Band minimum with Rashba spin–orbit coupling and a Zeeman term, in a hexagonal lattice with plane group p31m

A spin-½ particle in the infinite plane has H = p² + 0.8 p₁σy − 0.8 p₂σx + 0.2 σz + V, where p₁ and p₂ are the components of −i∇ along ∇x and across it (on the side of ∇y), and

V = −C₁ + 0.8 C₂
C₁ = sin(2x − y) − sin(x − 2y) − sin(x + y)
C₂ = cos(3x − 2y) + cos(3x − y) + cos(2x − 3y) + cos(2x + y) + cos(x − 3y) + cos(x + 2y)

The coordinates are the phases bᵢ·r of the cell's reciprocal basis, so ∇² = ∂x² + ∂x∂y + ∂y², with energies in units of ħ²b₁²/2m. Reciprocal vectors G = (h, j) have integer entries, and |G|² = h² + hj + j². Bound its least energy E₁ over all Bloch vectors.

Bounds are rounded outwards (lower ones down, upper ones up), and squared distances are rounded up. Percentages come from the printed numbers.

Term by term V ≥ −(1×3 + 0.8×6) = −7.8, and subdividing the cell proves V ≥ v = −3.68. First bound E₀, the least energy of p² + V, whose eigenfunction is positive and so fully symmetric.

function | t = p² | mean square
f₁ = 1 | 0 | 1
f₂ = cos(2x − y) + cos(x − 2y) + cos(x + y) | 3 | 3/2
f₃ = sin(2x − y) − sin(x − 2y) − sin(x + y) | 3 | 3/2
f₄ = cos(3x − 2y) + cos(3x − y) + cos(2x − 3y) + cos(2x + y) + cos(x − 3y) + cos(x + 2y) | 7 | 3
f₅ = sin(3x − 2y) + sin(3x − y) − sin(2x − 3y) − sin(2x + y) − sin(x − 3y) − sin(x + 2y) | 7 | 3
f₆ = cos 3x + cos 3y + cos(3x − 3y) | 9 | 3/2
f₇ = cos(4x − 2y) + cos(2x − 4y) + cos(2x + 2y) | 12 | 3/2
f₈ = sin(4x − 3y) + sin(4x − y) − sin(3x − 4y) − sin(3x + y) − sin(x − 4y) − sin(x + 3y) | 13 | 3
f₉ = sin(5x − 3y) + sin(5x − 2y) − sin(3x − 5y) − sin(3x + 2y) − sin(2x − 5y) − sin(2x + 3y) | 19 | 3

C₁f₁ = f₃
C₂f₁ = f₄
Vf₁ = −f₃ + 0.8 f₄
C₁f₃ = (3/2) f₁ − f₂ + f₆ − (1/2) f₇
C₂f₃ = −(1/2) f₅ − (1/2) f₈ + (1/2) f₉
Vf₃ = −1.5 f₁ + f₂ − 0.4 f₅ − f₆ + 0.5 f₇ − 0.4 f₈ + 0.4 f₉

Orthogonal to f₁ and f₃, p² + V ≥ t + v ≥ 1 − 3.68 = −2.68. So E = −2.681 is a lower bound if the Schur complement of p² + V − E on f₁ and f₃ is nonnegative. Each other function lowers that by at most the product of its couplings over t + v − E, which leaves [[a, b], [b, c]], with
a = 2.681 − 1.92/6.001 ≥ 2.361
c = 8.5215 − 1.5/2.001 − 0.48/6.001 − 1.5/8.001 − 0.375/11.001 − 0.48/12.001 − 0.48/18.001 ≥ 7.4036
b = −1.5
As a > 0 and ac ≥ b², E₀ ≥ −2.681. From above, f₁ + u f₃ has energy (−3 u + 4.5 u²)/(1 + 1.5 u²), and u = 0.29 gives E₀ ≤ −0.436. More functions give −0.7079 ≤ E₀ ≤ −0.7078.

Without V the least energy is min [p² − √(0.64 p² + 0.04)] = −0.2225, so E₁ ≥ −3.903. Multiplying the minimizing spinor plane wave by that eigenfunction gives E₁ ≤ E₀ − 0.2225 ≤ −0.930. Completing squares, H = (p₁ + 0.4σy)² + (p₂ − 0.4σx)² − 0.32 + 0.2σz + V. A gauge field, even a matrix one, can't bring the kinetic energy below that of the spinor's modulus, so this diamagnetic inequality gives E₁ ≥ E₀ − 0.32 − 0.2 ≥ −1.228. Or give a share s of p² to the spin terms and the rest to V, and add the two parts' least energies. These rows include the best of s = 0.1, 0.2, …, 0.9:

s | spin part ≥ | lattice part ≥ | E₁ ≥
0.2 | −0.813 | −0.857 | −1.670
0.4 | −0.425 | −1.075 | −1.500
0.6 | −0.305 | −1.407 | −1.712

V's symmetries, with the spin turned to match and time reversed for each reflection, leave 1/6 of the zone, a quadrilateral with corners Γ = (0, 0), M = (1/2, 0), M′ = (0, 1/2) and K = (1/3, 1/3). Keep 374 spinor waves, and use H ≥ p² − 0.8 |p| − 3.88 on the rest, with |p| ≥ |G| − max |k|, in a Schur complement at energy 0.4, to get a lower matrix. Cut the domain into cells, and let μ be the lower matrix's least eigenvalue at k, which is at most the lowest band there. For any point c, μ − |k − c|² is concave in k, so its least value at the corners bounds the whole cell. With rounded entries, eight triangles give E₁ ≥ −1.045:

corners | μ there | c | squared distance to c | least difference
Γ, (0, 1/4), (1/6, 1/6) | −1.021, −1.024, −1.024 | (0.08, 0.09) | 0.022, 0.020, 0.021 | −1.045
Γ, (1/4, 0), (1/6, 1/6) | −1.021, −1.025, −1.024 | (0.09, 0.08) | 0.022, 0.020, 0.021 | −1.045
(0, 1/4), M′, (1/6, 1/6) | −1.024, −1.021, −1.024 | (0.08, 0.33) | 0.020, 0.022, 0.021 | −1.045
(1/12, 1/3), M′, K | −1.022, −1.021, −1.016 | (0.16, 0.41) | 0.018, 0.020, 0.023 | −1.041
(1/6, 1/6), (1/12, 1/3), K | −1.024, −1.022, −1.016 | (0.24, 0.24) | 0.017, 0.019, 0.027 | −1.043
(1/6, 1/6), (1/3, 1/12), K | −1.024, −1.024, −1.016 | (0.25, 0.23) | 0.017, 0.017, 0.027 | −1.043
(1/4, 0), M, (1/6, 1/6) | −1.025, −1.021, −1.024 | (0.33, 0.08) | 0.020, 0.022, 0.021 | −1.045
(1/3, 1/12), M, K | −1.024, −1.021, −1.016 | (0.4, 0.16) | 0.016, 0.020, 0.023 | −1.041

Ritz's value at about (0.289, 0), found by the bisection below, gives E₁ ≤ −1.024529. The slack is the distance to the best upper bound, as a share of E₀ − E₁ ≈ 0.317. Now bisect the worst cell repeatedly, each half keeping its parent's bound if that is better. Here the corner values and distances aren't rounded.

method | E₁ ≥ | slack | time
diamagnetic | −1.228 | 64% | –
sharing, s = 0.4 | −1.500 | 150% | –
two triangles | −1.102 | 24% | 0.3 s
eight triangles | −1.043 | 5.8% | 1.5 s
30 triangles | −1.0293 | 1.5% | 6.7 s
120 triangles | −1.02486 | 0.10% | 31 s
500 triangles | −1.024533 | 0.0013% | 160 s

So −1.024533 ≤ E₁ ≤ −1.024529. At Γ the band is at least −1.0203, so the minimum isn't there. The spin terms gain between 1.42 and 1.43 times what they do without V. At other couplings:

spin–orbit terms times | E₀ − E₁ | without V | a near-best k
0.5 | [0.224, 0.225] | 0.200 | (0, 0)
1 | [0.316, 0.317] | 0.223 | (0.29, 0)
1.5 | [0.592, 0.593] | 0.388 | (0, 0)